Energy bounds for the spin-½ transverse-field Ising chain with bonds from the substitution A → AB, B → AABB

An infinite chain has spins Sₙ of length ½ (ħ = 1). A bond of type A adds −SˣₙSˣₙ₊₁ to H, and one of type B adds −0.25 SˣₙSˣₙ₊₁. Each site adds −0.25 Sᶻₙ. The letters are those of the infinite word that A → AB, B → AABB generates. Bound the ground-state energy per site, e.

Bounds are rounded outwards (lower ones down, upper ones up). Gaps come from the printed bounds.

The word begins ABAABBABABAABBAABBABAABB. The letter counts transform by [[1, 2], [1, 2]], with leading eigenvalue 3, so A and B have frequencies 1/2 and 1/2. Counting longer words in the substituted ones gives theirs likewise. Share each term equally among the windows of three spins that hold it. H is the sum of the windows' operators, so e is at least the mean of their lowest levels.

bonds | frequency | operator | lowest level
AA | 1/6 | −0.5 Sˣ₁Sˣ₂ − 0.5 Sˣ₂Sˣ₃ − (1/12) Sᶻ₁ − (1/12) Sᶻ₂ − (1/12) Sᶻ₃ | −0.2715
AB | 1/3 | −0.5 Sˣ₁Sˣ₂ − 0.125 Sˣ₂Sˣ₃ − (1/12) Sᶻ₁ − (1/12) Sᶻ₂ − (1/12) Sᶻ₃ | −0.1998
BA | 1/3 | −0.125 Sˣ₁Sˣ₂ − 0.5 Sˣ₂Sˣ₃ − (1/12) Sᶻ₁ − (1/12) Sᶻ₂ − (1/12) Sᶻ₃ | −0.1998
BB | 1/6 | −0.125 Sˣ₁Sˣ₂ − 0.125 Sˣ₂Sˣ₃ − (1/12) Sᶻ₁ − (1/12) Sᶻ₂ − (1/12) Sᶻ₃ | −0.1367

So e ≥ −0.2013.

On four spins equal shares give −0.1976. Shares may depend on the word, if they still add up along the chain. These optimized and rounded ones do better:

bonds | frequency | operator | lowest level
AAB | 1/6 | −0.34 Sˣ₁Sˣ₂ − 0.46 Sˣ₂Sˣ₃ − 0.05 Sˣ₃Sˣ₄ − 0.06 Sᶻ₁ − 0.1 Sᶻ₂ − 0.1 Sᶻ₃ − 0.01 Sᶻ₄ | −0.2388
ABA | 1/6 | −0.2 Sˣ₁Sˣ₂ − 0.14 Sˣ₂Sˣ₃ − 0.2 Sˣ₃Sˣ₄ − 0.02 Sᶻ₁ − 0.08 Sᶻ₂ − 0.08 Sᶻ₃ − 0.03 Sᶻ₄ | −0.1603
ABB | 1/6 | −0.2 Sˣ₁Sˣ₂ − 0.14 Sˣ₂Sˣ₃ − 0.07 Sˣ₃Sˣ₄ − 0.02 Sᶻ₁ − 0.08 Sᶻ₂ − 0.12 Sᶻ₃ − 0.01 Sᶻ₄ | −0.1470
BAA | 1/6 | −0.06 Sˣ₁Sˣ₂ − 0.46 Sˣ₂Sˣ₃ − 0.34 Sˣ₃Sˣ₄ − 0.1 Sᶻ₂ − 0.1 Sᶻ₃ − 0.07 Sᶻ₄ | −0.2400
BAB | 1/6 | −0.06 Sˣ₁Sˣ₂ − 0.6 Sˣ₂Sˣ₃ − 0.05 Sˣ₃Sˣ₄ − 0.14 Sᶻ₂ − 0.14 Sᶻ₃ − 0.01 Sᶻ₄ | −0.2172
BBA | 1/6 | −0.06 Sˣ₁Sˣ₂ − 0.12 Sˣ₂Sˣ₃ − 0.2 Sˣ₃Sˣ₄ − 0.12 Sᶻ₂ − 0.08 Sᶻ₃ − 0.03 Sᶻ₄ | −0.1428

So e ≥ −0.1911.

From above, cut the chain into blocks in symmetrized ground states, so that cut bonds average to zero. For example, open blocks have ground energies −0.354 for A, −0.258 for B, −0.737 for AAB, −0.721 for ABA, −0.622 for ABB and −0.623 for BAB. Optimized cuts give e ≤ −0.160 for blocks of up to 2 spins, −0.1825 for 4, −0.1840 for 6, −0.1847 for 8, −0.1852 for 10, −0.1857 for 12 and −0.1858 for 14. With up to six, the main blocks are ABAAB (56% of the spins), AABBA (33%) and AAB (8%). After 6 substitutions A and B become blocks of 486 and 972 spins that tile the chain with the frequencies of A and B. On them, matrix-product states of bond dimension 16 have energies of at most −90.89 and −181.80, so the mean energy over the mean length gives e ≤ −0.1870.

In the optimized lower bounds below, each window may pass to the next any operator on their common spins, which can beat the shares printed above. A gap is the distance to −0.1870, as a fraction of |e| ≈ 0.1870.

spins | words | equal shares | gap | optimized | gap | time
3 | 4 | −0.2013 | 7.6% | −0.1947 | 4.1% | 0.2 s
4 | 6 | −0.1976 | 5.7% | −0.1906 | 1.9% | 0.3 s
5 | 8 | −0.19541 | 4.5% | −0.1886 | 0.86% | 0.7 s
6 | 10 | −0.1941 | 3.8% | −0.1883 | 0.70% | 5 s

Hence −0.1883 ≤ e ≤ −0.1870. The lower bound comes from the optimized windows of six spins in this table, by a separate certificate that is not printed.